Handy–Bessis bounds for a linear rotor in the potential cos⁴θ + 8 cos⁶θ, with M = 1

A linear rigid rotor at an angle θ to a field has H = J² + V, with V = cos⁴θ + 8 cos⁶θ, in units of its rotational constant. Its angular momentum about the field is M = 1, and J is not truncated. Bound the lowest level of this sector, E₀.

Bounds, including derived ones, are rounded outwards (lower ones down, upper ones up). Widths and widening factors come from the printed numbers.

Let z = cos θ, with a prime for d/dz. The lowest state has no node, so μₜ = ∫zᵗ Gψ dz, with G = (1 − z²)^(1/2), are the moments of a positive measure. For a test function Gh, (H − E)Gh = GR with
  R = (z² − 1)h″ + 4zh′ + (8z⁶ + z⁴ + 2 − E)h.
At E = E₀, ∫GRψ dz = 0. Taking h = zᵗ for even t gives
  8μₜ₊₆ + μₜ₊₄ + [(t + 1)(t + 2) − E]μₜ − t(t − 1)μₜ₋₂ = 0
With μ₀ = 1, in terms of E, μ₂ and μ₄,
  μ₆ = −0.25 + 0.125E − 0.125μ₄
  μ₈ = (18 − E − 96μ₂ + 8Eμ₂ + μ₄)/64
  μ₁₀ = (−18 + E + 864μ₂ − 8Eμ₂ − 1921μ₄ + 64Eμ₄)/512
  μ₁₂ = (7186 − 3713E + 64E² − 864μ₂ + 8Eμ₂ + 20865μ₄ − 128Eμ₄)/4096
  μ₁₄ = (−168210 + 39297E − 128E² + 553824μ₂ − 52232Eμ₂ + 512E²μ₂ − 55297μ₄ + 192Eμ₄)/32768

Their Hankel matrix must be positive, also when weighted by 1 − z². For instance,
  μ₂μ₆ − μ₄² = −0.25μ₂ + 0.125Eμ₂ − 0.125μ₂μ₄ − μ₄² ≥ 0
  μ₄μ₈ − μ₆² = (−4 + 4E − E² + 14μ₄ + Eμ₄ − 96μ₂μ₄ + 8Eμ₂μ₄)/64 ≥ 0
Where that fails, some h has R > 0, which the integral above forbids at E₀. At E = 1.8,
  h = 1
  h′ = 0
  h″ = 0
  R = 8z⁶ + z⁴ + 0.2
R is positive for −1 < z < 1, term by term. As h > 0 too, the local energy E + R/h exceeds E, and E₀ > 1.8 (Barta).
At E = 2.34,
  h = −z⁴ − 0.8z² + 4.6
  h′ = −4z³ − 1.6z
  h″ = −12z² − 1.6
  R = −8z¹⁰ − 7.4z⁸ + 36z⁶ − 23.06z⁴ + 4.272z² + 0.036
R is positive for −1 < z < 1, with minimum 0.036 at z = 0. Also h > 0, so E₀ > 2.34.
At E = 3.3,
  h = z² − 1.8
  h′ = 2z
  h″ = 2
  R = 8z⁸ − 13.4z⁶ − 1.8z⁴ + 8.7z² + 0.34
R is positive for −1 < z < 1, with minimum 0.34 at z = 0. Here h < 0, so the local energy E + R/h is below E, and E₀ < 3.3.
At E = 2.44,
  h = z⁴ + 0.8z² − 4.3
  h′ = 4z³ + 1.6z
  h″ = 12z² + 1.6
  R = 8z¹⁰ + 7.4z⁸ − 33.6z⁶ + 23.26z⁴ − 4.352z² + 0.292
R is positive for −1 < z < 1, with minimum 0.048 at z ≈ ±0.356. Here h < 0, so the local energy E + R/h is below E, and E₀ < 2.44.
The table has the best bounds found as more moments are used, each with an exactly checked h. Diagonalization guides the search for E. The interval's width is relative to the first excitation energy in this sector, E₁ − E₀ ≈ 4.89.

moments up to | largest parity block | E₀ | width | seconds
z⁶ | 2 | [1.99, 11.1] | 1.9 | 0.03
z⁸ | 3 | [2.10, 3.1] | 0.20 | 0.04
z¹⁰ | 3 | [2.354, 2.427] | 0.015 | 0.03
z¹² | 4 | [2.365, 2.404] | 0.0080 | 0.03
z¹⁴ | 4 | [2.3884, 2.3914] | 6.1×10⁻⁴ | 0.04
z¹⁶ | 5 | [2.39009, 2.39031] | 4.5×10⁻⁵ | 0.04
z²⁰ | 6 | [2.39016629, 2.3901673] | 2.1×10⁻⁷ | 0.05

With moments up to z¹⁰: leaving out the matrix weighted by 1 − z² widens the interval to [2.09, 2.427], by a factor of 4.6.

E₀ is concave in the coefficient of z⁶ in V, with slope ⟨z⁶⟩. The same method gives E₀ ≥ 2.3219216 at 6 and E₀ ≥ 2.4539656 at 10. The chords to E₀ ≤ 2.3901673 at 8 put ⟨z⁶⟩ in [0.0318, 0.0342], and diagonalization gives 0.0330.

Perturbation theory about the free rotor multiplies its lowest state by 1 + h₁ + h₂ + …, with
  h₁ = (−126z² − 105z⁴ − 80z⁶)/540
  h₂ = (59231232z² + 60710700z⁴ + 60447100z⁶ + 54620325z⁸ + 24757920z¹⁰ + 8236800z¹²)/1250964000
Its partial sums, of the terms as rounded, compare with the best bounds on E₀ as follows.

order | energy term | sum | (sum − nearer bound)/(E₁ − E₀)
0 and 1 | 37/15 ≈ 2.46666667 | 2.46666667 | 0.016
2 | ≈ −0.09469694 | 2.37196973 | −0.0037
3 | ≈ 0.02229318 | 2.39426291 | 8.4×10⁻⁴
4 | ≈ −0.00490390 | 2.38935901 | −1.7×10⁻⁴
5 | ≈ 0.00093232 | 2.39029133 | 2.5×10⁻⁵
6 | ≈ −0.00013328 | 2.39015805 | −1.7×10⁻⁶

Let E* be the lowest level for M = 2. With test functions (1 − z²) h,
  R = (z² − 1)h″ + 6zh′ + (8z⁶ + z⁴ + 6 − E)h
  8μₜ₊₆ + μₜ₊₄ + [(t + 2)(t + 3) − E]μₜ − t(t − 1)μₜ₋₂ = 0
  μ₆ = −0.75 + 0.125E − 0.125μ₄
  μ₈ = (22 − E − 160μ₂ + 8Eμ₂ + μ₄)/64
  μ₁₀ = (−22 + E + 928μ₂ − 8Eμ₂ − 2689μ₄ + 64Eμ₄)/512
At E = 5.9,
  h = 1
  h′ = 0
  h″ = 0
  R = 8z⁶ + z⁴ + 0.1
R is positive for −1 < z < 1, term by term. Also h > 0, so E* > 5.9.
At E = 6.27,
  h = z⁴ + 0.5z² − 4.8
  h′ = 4z³ + z
  h″ = 12z² + 1
  R = 8z¹⁰ + 5z⁸ − 37.9z⁶ + 30.93z⁴ − 5.135z² + 0.296
R is positive for −1 < z < 1, with minimum 0.054 at z ≈ ±0.319. Here h < 0, so the local energy E + R/h is below E, and E* < 6.27.
Moments up to z²⁰ put E* in [6.20196910, 6.2019701], and E* − E₀ in [3.81180180, 3.81180381].